Which solvable potential comes closest to a linear potential with an exponential centre?

In the continuum in three dimensions, H = −∇² + V(r) (ħ = 1, mass ½), with V(r) = r + e^(−r). With n radial nodes, bound the levels (n = 0, ℓ = 1), (n = 1, ℓ = 0), (n = 1, ℓ = 1) and (n = 2, ℓ = 0) by pointwise comparison with solvable potentials. Errors, in brackets, are relative to the kinetic energy.

Bounds are rounded outwards (lower ones down, upper ones up). Errors and the gap come from the printed numbers.

Let U be V plus the centrifugal term. If U − W ≥ c everywhere, min–max puts each level above c plus W's level, and U − W ≤ c puts it below. Each c is proved in interval arithmetic, for rounded parameters. Only some of the forms tried are listed. On each side the last is the best, leaving aside any that barely improves on a simpler one. Errors are measured from the middle of the node count's interval.

For n = 0, ℓ = 1, U = r + e^(−r) + 2/r², and a validated node count gives 3.4950 < E < 3.4951, with a kinetic energy near 1.04.
- The Coulomb form, W = s(s − 1)/r² − b/r, has the level −b²/(2n + 2s)². With s = 2 and b = 3.81: W = 2/r² − 3.81/r and U − W ≥ 4.036, tightest at r ≈ 2.1. Adding −(3.81/4)² ≈ −0.907 gives E ≥ 3.12 (36%).
- The Pöschl–Teller form, W = α²s(s − 1)/sinh²(αr) − α²b(b + 1) sech²(αr), has the level −α²(b − s − 2n)² if b > s + 2n. With α = 0.22, s = 1.96 and b = 10.2: W = 0.09106944/sinh²(0.22r) − 5.529216 sech²(0.22r) and U − W ≥ 6.7703, tightest at r ≈ 2.9. Adding −(0.22·8.24)² ≈ −3.2862 gives E ≥ 3.484 (1.1%).
- From below, the search found no gain from moving s away from 2 in the Coulomb form.
- The oscillator form, W = s(s − 1)/r² + b²r², has the level b(4n + 2s + 1). With s = 2 and b = 0.436: W = 2/r² + 0.190096r² and U − W ≤ 1.3958, tightest at r ≈ 2.4. Adding 0.436·5 ≈ 2.1800 gives E ≤ 3.576 (7.8%).
- The trigonometric Rosen–Morse form, W = s(s − 1)α²/sin²(αr) − bα cot(αr), has the level −b²/(2n + 2s)² + α²(n + s)² inside a wall at π/α. With α = 0.47, s = 2.66 and b = 4.16: W = 0.97540604/sin²(0.47r) − 1.9552 cot(0.47r) and U − W ≤ 2.5886, tightest at r ≈ 1.4 and 3.1. Adding 1.2502² − (4.16/5.32)² ≈ 0.9515 gives E ≤ 3.541 (4.4%).
- From above, the search found no gain from moving s away from 2 in the oscillator form.
The gap is 5.5%. This is how far the two best curves lie from U:
r | 0.92 | 1.5 | 2.3 | 3.1 | 4.1
probability inside r | 2% | 15% | 52% | 84% | 98%
Pöschl–Teller, below | 0.0270 | 0.0034 | 0.0055 | 0.0009 | 0.0639
trigonometric Rosen–Morse, above | 0.2254 | 0.0014 | 0.0205 | 0.0001 | 0.1910

For n = 1, ℓ = 0, U = r + e^(−r), and a validated node count gives 4.2273 < E < 4.2274, with a kinetic energy near 1.30.
- Pöschl–Teller, with α = 0.21, s = 0.97 and b = 11.3: W = −0.00128331/sinh²(0.21r) − 6.129459 sech²(0.21r) and U − W ≥ 7.2535, tightest at r ≈ 0.75. Adding −(0.21·8.33)² ≈ −3.0601 gives E ≥ 4.193 (2.6%).
- Trigonometric Rosen–Morse, with α = 0.51, s = 1.64 and b = 2.9: W = 0.27300096/sin²(0.51r) − 1.479 cot(0.51r) and U − W ≤ 2.941, tightest at r ≈ 0.77 and 3.8. Adding 1.3464² − (2.9/5.28)² ≈ 1.511 gives E ≤ 4.46 (18%).
- Oscillator, with s = 1 and b = 0.401: W = 0.160801r² and U − W ≤ 1.603, tightest at r ≈ 2.9. Adding 0.401·7 ≈ 2.807 gives E ≤ 4.41 (14%).

For n = 1, ℓ = 1, U = r + e^(−r) + 2/r², and a validated node count gives 4.9760 < E < 4.9761, with a kinetic energy near 1.58.
- Coulomb, with s = 2 and b = 6.73: W = 2/r² − 6.73/r and U − W ≥ 5.259, tightest at r ≈ 2.7. Adding −(6.73/6)² ≈ −1.258 gives E ≥ 4.00 (62%).
- Pöschl–Teller, with α = 0.18, s = 1.94 and b = 14.4: W = 0.05908464/sinh²(0.18r) − 7.185024 sech²(0.18r) and U − W ≥ 8.4964, tightest at r ≈ 4.2. Adding −(0.18·10.46)² ≈ −3.5449 gives E ≥ 4.951 (1.6%).
- Oscillator, with s = 2 and b = 0.373: W = 2/r² + 0.139129r² and U − W ≤ 1.826, tightest at r ≈ 3.5. Adding 0.373·9 ≈ 3.357 gives E ≤ 5.19 (14%).
- Trigonometric Rosen–Morse, with α = 0.39, s = 2.84 and b = 5.69: W = 0.79481376/sin²(0.39r) − 2.2191 cot(0.39r) and U − W ≤ 3.3814, tightest at r ≈ 1.3 and 4.3. Adding 1.4976² − (5.69/7.68)² ≈ 1.6939 gives E ≤ 5.076 (6.3%).

For n = 2, ℓ = 0, U = r + e^(−r), and a validated node count gives 5.6201 < E < 5.6202, with a kinetic energy near 1.80.
- Pöschl–Teller, with α = 0.18, s = 0.98 and b = 14.8: W = −0.00063504/sinh²(0.18r) − 7.576416 sech²(0.18r) and U − W ≥ 8.6897, tightest at r ≈ 0.62 and 4.7. Adding −(0.18·9.82)² ≈ −3.1244 gives E ≥ 5.565 (3.1%).
- Trigonometric Rosen–Morse, with α = 0.4, s = 1.96 and b = 4.62: W = 0.301056/sin²(0.4r) − 1.848 cot(0.4r) and U − W ≤ 3.799, tightest at r ≈ 0.86 and 4.9. Adding 1.584² − (4.62/7.92)² ≈ 2.169 gives E ≤ 5.97 (19%).
- Oscillator, with s = 1 and b = 0.353: W = 0.124609r² and U − W ≤ 2.026, tightest at r ≈ 3.9. Adding 0.353·11 ≈ 3.883 gives E ≤ 5.91 (16%).

By these comparisons, the step from (n = 0, ℓ = 1) up to (n = 1, ℓ = 0) is between 0.65 and 0.93, which proves their order.